23 free fermions in a polyomino of 16 squares

· A · · · ·
· B C · · ·
D E F G H I
J K L M N ·
O · · · · ·
P · · · · ·

A to P are unit squares. Spinless fermions fill the lowest 23 levels λₙ of the continuum −∇² in their union, which has hard walls. Bound each level and the total energy. Which particle numbers close a shell?

Bounds, including those on the gaps between levels, are rounded outwards (lower ones down, upper ones up). Gaps and percentages come from the printed bounds.

With area 16, the Li–Yau bound on the sum is 2π×23²/16 ≥ 207.7. Cutting the region into rectangles, and freeing each side that isn't entirely wall, lowers every level. A rectangle's levels are π² times the sum of (half-waves/length)² along x and y:

piece | size | hard on | levels/π²
A | 1×1 | left, right, top | 1 + (1/2)² = 5/4; too high: 1 + (3/2)² = 13/4
BC | 2×1 | left, right | (1/2)² + 0 = 1/4; 1 + 0 = 1; (1/2)² + 1 = 5/4; too high: 1 + 1 = 2
DJ | 1×2 | left, top | (1/2)² + (1/4)² = 5/16; (1/2)² + (3/4)² = 13/16; (1/2)² + (5/4)² = 29/16; too high: (3/2)² + (1/4)² = 37/16
EFKL | 2×2 | bottom | 0 + (1/4)² = 1/16; (1/2)² + (1/4)² = 5/16; 0 + (3/4)² = 9/16; (1/2)² + (3/4)² = 13/16; 1 + (1/4)² = 17/16; 0 + (5/4)² = 25/16; 1 + (3/4)² = 25/16; (1/2)² + (5/4)² = 29/16; too high: (3/2)² + (1/4)² = 37/16
GHMN | 2×2 | bottom, top | 0 + (1/2)² = 1/4; (1/2)² + (1/2)² = 1/2; 0 + 1 = 1; (1/2)² + 1 = 5/4; 1 + (1/2)² = 5/4; too high: 1 + 1 = 2
I | 1×1 | right, bottom, top | (1/2)² + 1 = 5/4; too high: (3/2)² + 1 = 13/4
OP | 1×2 | left, right, bottom | 1 + (1/4)² = 17/16; 1 + (3/4)² = 25/16; too high: 1 + (5/4)² = 41/16

Hard partitions raise every level:

piece | size | levels/π²
A, I | 1×1 | 1 + 1 = 2; too high: 1 + 2² = 5
BC | 2×1 | (1/2)² + 1 = 5/4; 1 + 1 = 2; too high: (3/2)² + 1 = 13/4
DEFGHJKLMN | 5×2 | (1/5)² + (1/2)² = 29/100; (2/5)² + (1/2)² = 41/100; (3/5)² + (1/2)² = 61/100; (4/5)² + (1/2)² = 89/100; (1/5)² + 1 = 26/25; (2/5)² + 1 = 29/25; 1 + (1/2)² = 5/4; (3/5)² + 1 = 34/25; (4/5)² + 1 = 41/25; (6/5)² + (1/2)² = 169/100; 1 + 1 = 2; (7/5)² + (1/2)² = 221/100; (1/5)² + (3/2)² = 229/100; (2/5)² + (3/2)² = 241/100; (6/5)² + 1 = 61/25; (3/5)² + (3/2)² = 261/100; (8/5)² + (1/2)² = 281/100; too high: (4/5)² + (3/2)² = 289/100
OP | 1×2 | 1 + (1/2)² = 5/4; 1 + 1 = 2; too high: 1 + (3/2)² = 13/4

Crouzeix–Raviart levels μₙ on triangles of diameter at most h give 1/λₙ ≤ 1/μₙ + (0.1893h)² (Liu). This proves λ₂₉ ≥ 29.5, which lets the Lehmann–Goerisch method turn 28 piecewise polynomial Ritz functions into lower bounds. Level by level, there are four lower bounds and two upper ones:

n | ≥ cut | ≥ enclosing 6×6 box | ≥ Liu | ≥ Lehmann | ≤ Ritz | ≤ partitioned
1 | 0.61 | 0.54 | 2.15 | 2.1730 | 2.1732 | 2.87
2 | 2.46 | 1.37 | 3.68 | 3.7041 | 3.7042 | 4.05
3 | 2.46 | 1.37 | 5.09 | 5.1409 | 5.1410 | 6.03
4 | 3.08 | 2.19 | 5.93 | 5.9930 | 5.9931 | 8.79
5 | 3.08 | 2.74 | 8.14 | 8.2357 | 8.2358 | 10.27
6 | 4.93 | 2.74 | 9.39 | 9.5248 | 9.5250 | 11.45
7 | 5.55 | 3.56 | 9.64 | 9.7753 | 9.7754 | 12.34
8 | 8.01 | 3.56 | 11.08 | 11.2156 | 11.2158 | 12.34
9 | 8.01 | 4.66 | 11.44 | 11.5866 | 11.5868 | 12.34
10 | 9.86 | 4.66 | 11.58 | 11.7083 | 11.7084 | 13.43
11 | 9.86 | 4.93 | 13.29 | 13.4663 | 13.4664 | 16.19
12 | 10.48 | 5.48 | 13.47 | 13.6731 | 13.6732 | 16.68
13 | 10.48 | 5.48 | 14.25 | 14.4674 | 14.4676 | 19.74
14 | 12.33 | 6.85 | 16.00 | 16.2598 | 16.2600 | 19.74
15 | 12.33 | 6.85 | 16.83 | 17.1275 | 17.1276 | 19.74
16 | 12.33 | 7.12 | 16.98 | 17.2480 | 17.2482 | 19.74
17 | 12.33 | 7.12 | 18.85 | 19.1938 | 19.1944 | 19.74
18 | 12.33 | 7.95 | 19.35 | 19.7391 | 19.7393 | 21.82
19 | 15.42 | 7.95 | 20.88 | 21.2800 | 21.2813 | 22.61
20 | 15.42 | 8.77 | 21.24 | 21.7171 | 21.7177 | 23.79
21 | 15.42 | 9.32 | 22.12 | 22.5989 | 22.6011 | 24.09
22 | 17.88 | 9.32 | 23.30 | 23.8539 | 23.8558 | 25.76
23 | 17.88 | 10.14 | 24.03 | 24.5370 | 24.5417 | 27.74

Below, bracketing sums the cut and partitioned columns, and the finer Liu row and the last row sum theirs. The other rows are separate runs. Rows with a polynomial degree use Lehmann–Goerisch and Ritz, on meshes that are plain or graded towards the re-entrant corners. Liu's totals are compared with the last upper bound.

method | size | total ≥ | total ≤ | gap/upper | time
bracketing | 7 and 5 pieces | 222 | 372 | 40% | –
Liu, h = 0.50 | 360 edges | 257.6 | – | 21% | 50 ms
Liu, h = 0.13 | 6048 edges | 318.7 | – | 1.7% | 0.8 s
degree 2 | 105 functions | no bound, as Ritz value 28 is 34.42 | 358.1 | – | 10 ms
degree 3 | 253 functions | 295 | 327 | 9.8% | 40 ms
degree 3, graded | 763 functions | 314 | 326 | 3.7% | 70 ms
degree 5, graded | 3641 functions | 324.219 | 324.233 | 0.0043% | 0.3 s

With λ₂₄ ≥ 25.7470, the lower bounds' mean spacing is 1.02. The widest proved gaps follow four particles (at least 2.24, or 2.2 spacings), 16 particles (at least 1.94, or 1.9 spacings) and 13 particles (at least 1.79, or 1.8 spacings). Even the narrowest, after 15 particles, is at least 0.12, so all 23 levels are simple.